Weighted clusters for the spin-1 bilinear-biquadratic model on the columnar dimer square lattice, J = (1, 0.3, 0.8), b = −2

Spins 1 sit on the infinite columnar dimer square lattice. Its 2D cell has two sites (A1, A2), and A2(−1,0) is A2 shifted by (−1,0) cells. Each cell's four bonds form three symmetry classes:
class 1, J₁ = 1: A1–A2 (making dimers)
class 2, J₂ = 0.3: A1–A2(−1,0) (making dimers)
class 3, J₃ = 0.8: A1–A1(0,1), A2–A2(0,1) (making chains)
H = Σ J [Sᵢ·Sⱼ + b (Sᵢ·Sⱼ)²] counts each bond once, with b = −2 and ħ = 1. Bound the ground-state energy per site, e.

Bounds are rounded outwards (lower ones down, upper ones up). Unless stated otherwise, gaps and percentages come from the printed numbers.

Let c₁, c₂, c₃ be the means of ⟨S·S⟩ over each class and q₁, q₂, q₃ those of ⟨(S·S)²⟩ over each class. Then e = 0.5 c₁ + 0.15 c₂ + 0.8 c₃ − q₁ − 0.3 q₂ − 1.6 q₃. One bond has S·S = −2, −1, 1 at total spin 0, 1, 2, with levels −10, −3, −1 in class 1; −3, −0.9, −0.3 in class 2; −8, −2.4, −0.8 in class 3. Term by term, e ≥ −(1/2) × 10 − (1/2) × 3 − 8 = −14.5000.

Any state bounds e from above. These repeat a unit along the given cell vectors, perhaps with commuting or disjoint gates on top, so that interval arithmetic can evaluate them on the infinite lattice.
optimized unit | repeated by | e ≤
four unentangled spins | (1,0) (0,2) | −7.25 + 10⁻⁶
two 10-site clusters | (2,−2) (1,4) | −8.3897
two 10-site clusters joined by three 3-site and one 2-site gate | (2,−2) (1,4) | −8.4801

For Anderson's cluster bound, spread one cell's total couplings, 1 for c₁, 0.3 for c₂, 1.6 for c₃, −2 for q₁, −0.6 for q₂ and −3.2 for q₃, over the matching terms in a cluster, to make an operator W. Averaged over its symmetry copies, ⟨W⟩ = 2e in the ground state, so e ≥ λ/2 for its lowest eigenvalue λ. The weights can be tuned, and other terms added with weights that cancel over equivalent places, since neither changes that average. These are five of 34 clusters tried with tuned weights, each the best trade-off of bound and simplicity in its size range, except IV, picked as a weaker contrast:
I, A1 with its four neighbours and one further site: A1, A2(−1,0), A2, A1(−1,0), A1(0,1), A1(0,−1)
II, A1 with its four neighbours and two further sites: A1, A2(−1,0), A2, A1(0,1), A1(0,−1), A2(0,1), A2(0,−1)
III, a class-1 bond with its six neighbours: A1, A2, A1(1,0), A2(−1,0), A1(0,1), A1(0,−1), A2(0,1), A2(0,−1)
IV, a class-1 bond with two of its six neighbours and four further sites: A1, A2, A1(1,0), A2(−1,0), A1(1,1), A1(1,−1), A2(−1,1), A2(−1,−1)
V, A1 with its four neighbours and five further sites: A1, A2(−1,0), A2, A1(1,0), A1(0,1), A1(0,−1), A2(0,1), A2(0,−1), A1(0,2), A1(0,−2)

The table has certified lower bounds on e, with the number of free weights in brackets. The gap is from a row's best bound to the best trial state's energy, relative to 4.6134, that state's depth below the infinite-temperature energy −58/15.
cluster | sites | bonds by class | equal weights | tuned weights | added pair terms | added four-site terms | gap | seconds
I | 6 | 2+1+2 | −9.8474 | −9.0751 (2) | −9.0652 (4) | none free | 13% | 0.3
II | 7 | 3+1+4 | −9.3191 | −8.9660 (4) | −8.9649 (8) | −8.9642 (16) | 10% | 0.8
III | 8 | 3+2+4 | −9.2827 | −8.9641 (2) | none free | none free | 10% | 0.6
IV | 8 | 1+2+4 | −11.2688 | none free | −11.2661 (2) | none free | 60% | 0.3
V | 10 | 3+2+6 | −8.9845 | −8.8294 (8) | −8.7891 (24) | not run | 6.7% | 40
On V, tuned weights close 31% of the gap from −8.9845 and added pair terms 8.0%. The 7 sites of II beat the 8 of IV by 2.3019.

Number the sites of V from 1 to 10. Each row's terms share its weight evenly.
for | terms | equal weight | mean in a ground state of that W | tuned weight
c₁ | 1–3 | 1/3 | −1.193 | 1
c₁ | 5–7, 6–8 | 2/3 | −1.329 | 0
c₂ | 1–2 | 0.15 | −1.233 | 0.1
c₂ | 3–4 | 0.15 | −0.906 | 0.2
c₃ | 1–5, 1–6 | 8/15 | −0.852 | 1.2
c₃ | 3–7, 3–8 | 8/15 | −1.073 | 0.2
c₃ | 5–9, 6–10 | 8/15 | −1.290 | 0.2
q₁ | 1–3 | −2/3 | 2.566 | −1.1
q₁ | 5–7, 6–8 | −4/3 | 2.818 | −0.9
q₂ | 1–2 | −0.3 | 2.555 | −0.3
q₂ | 3–4 | −0.3 | 2.125 | −0.3
q₃ | 1–5, 1–6 | −16/15 | 2.130 | −1.5
q₃ | 3–7, 3–8 | −16/15 | 2.410 | −1.1
q₃ | 5–9, 6–10 | −16/15 | 2.752 | −0.6
Equal weights let q₃ be 2.130 on 1–5 but 2.752 on the equivalent 5–9. Tuning gives these two terms the weights −0.75 and −0.30, and both means become 2.361 in a mixture of the tuned W's lowest states. For total Sᶻ = 0, 1, 2, 3, 4, W's lowest levels are −17.6617, −17.6617, −17.6617, −17.4861, −17.3681, and no other sector goes below the least of them. With these rounded weights, interval Cholesky factorization proves W ≥ −17.6618, so e ≥ −8.8309. The table's −8.8294 comes from a separate certificate, with the weights tuned to seven decimals.

That optimum still tells apart operators that the lattice makes equivalent. Added terms equalize the sets (a), (b) and (c) in turn, each the best of up to four tried, using four of the 16 further free weights.
set | added terms | mean just before its turn | weight
(a) | S·S on 2–7, 2–8 | −0.931 | −0.298
(a) | S·S on 4–5, 4–6 | −0.712 | 0.298
(b) | S·S on 1–9, 1–10 | 0.649 | −0.291
(b) | S·S on 5–6 | 0.663 | −0.072
(b) | S·S on 7–8 | 0.721 | 0.363
(c) | S·S on 2–5, 2–6 | 0.729 | −0.407
(c) | S·S on 4–7, 4–8 | 0.784 | 0.407
The 14 earlier weights are now 0.587, 0.413, 0.059, 0.241, 0.9, 0.905, −0.205, −1.429, −0.571, −0.356, −0.244, −1.681, −0.653, −0.866. With this rounding, W ≥ −17.5949, so e ≥ −8.7975, a gain of 0.0334. With unrounded weights, the three steps bring 51%, 29% and 20% of the gain. The table's −8.7891 comes from a separate certificate, with all 24 free weights tuned to seven decimals.

The best lower bound is the table's entry for V with added pair terms, whose certificate isn't printed. So −8.7891 ≤ e ≤ −8.4801, which is 1.2301 to 1.5391 below the unentangled state's −7.25. Diagonalizing 8 sites with periods (1,2) (1,−2) gives an uncertified −8.9308, which the lower bound rules out for the infinite lattice.
uncertified mean | optimum of cluster V | best trial state | difference × coefficient in e
c₁ | −1.3844 | −1.4139 | −0.0148
c₂ | −0.7939 | −0.4359 | 0.0537
c₃ | −1.0157 | −0.9600 | 0.0446
q₁ | 2.8605 | 2.8754 | −0.0149
q₂ | 1.9716 | 1.5855 | 0.1158
q₃ | 2.3207 | 2.2430 | 0.1243
The last column adds up to 0.3087, which differs from cluster V's gap of 0.3090 owing to rounding.

Retuning cluster III, without added terms, at other values of b gives these bounds, beside some of its uncertified means:
b | e ≥ | q₁ | q₂ | q₃
−3.5 | −14.4761 | 2.84 | 1.86 | 2.49
−3 | −12.6331 | 2.82 | 1.87 | 2.49
−2.5 | −10.7950 | 2.80 | 1.88 | 2.48
−1.5 | −7.1443 | 2.74 | 1.91 | 2.46
−1 | −5.3421 | 2.67 | 1.94 | 2.44
0 | −1.8452 | 2.43 | 1.99 | 2.32
Used as a trial state at another b, the original ground state has energy e + (0.5 q₁ + 0.15 q₂ + 0.8 q₃)(b + 2), which can't be below that row's bound. Since e ≤ −8.4801, b = 0 gives 0.5 q₁ + 0.15 q₂ + 0.8 q₃ ≥ (−1.8452 + 8.4801)/2 ≥ 3.317 and b = −3.5 gives 0.5 q₁ + 0.15 q₂ + 0.8 q₃ ≤ (−14.4761 + 8.4801)/(−1.5) ≤ 3.998.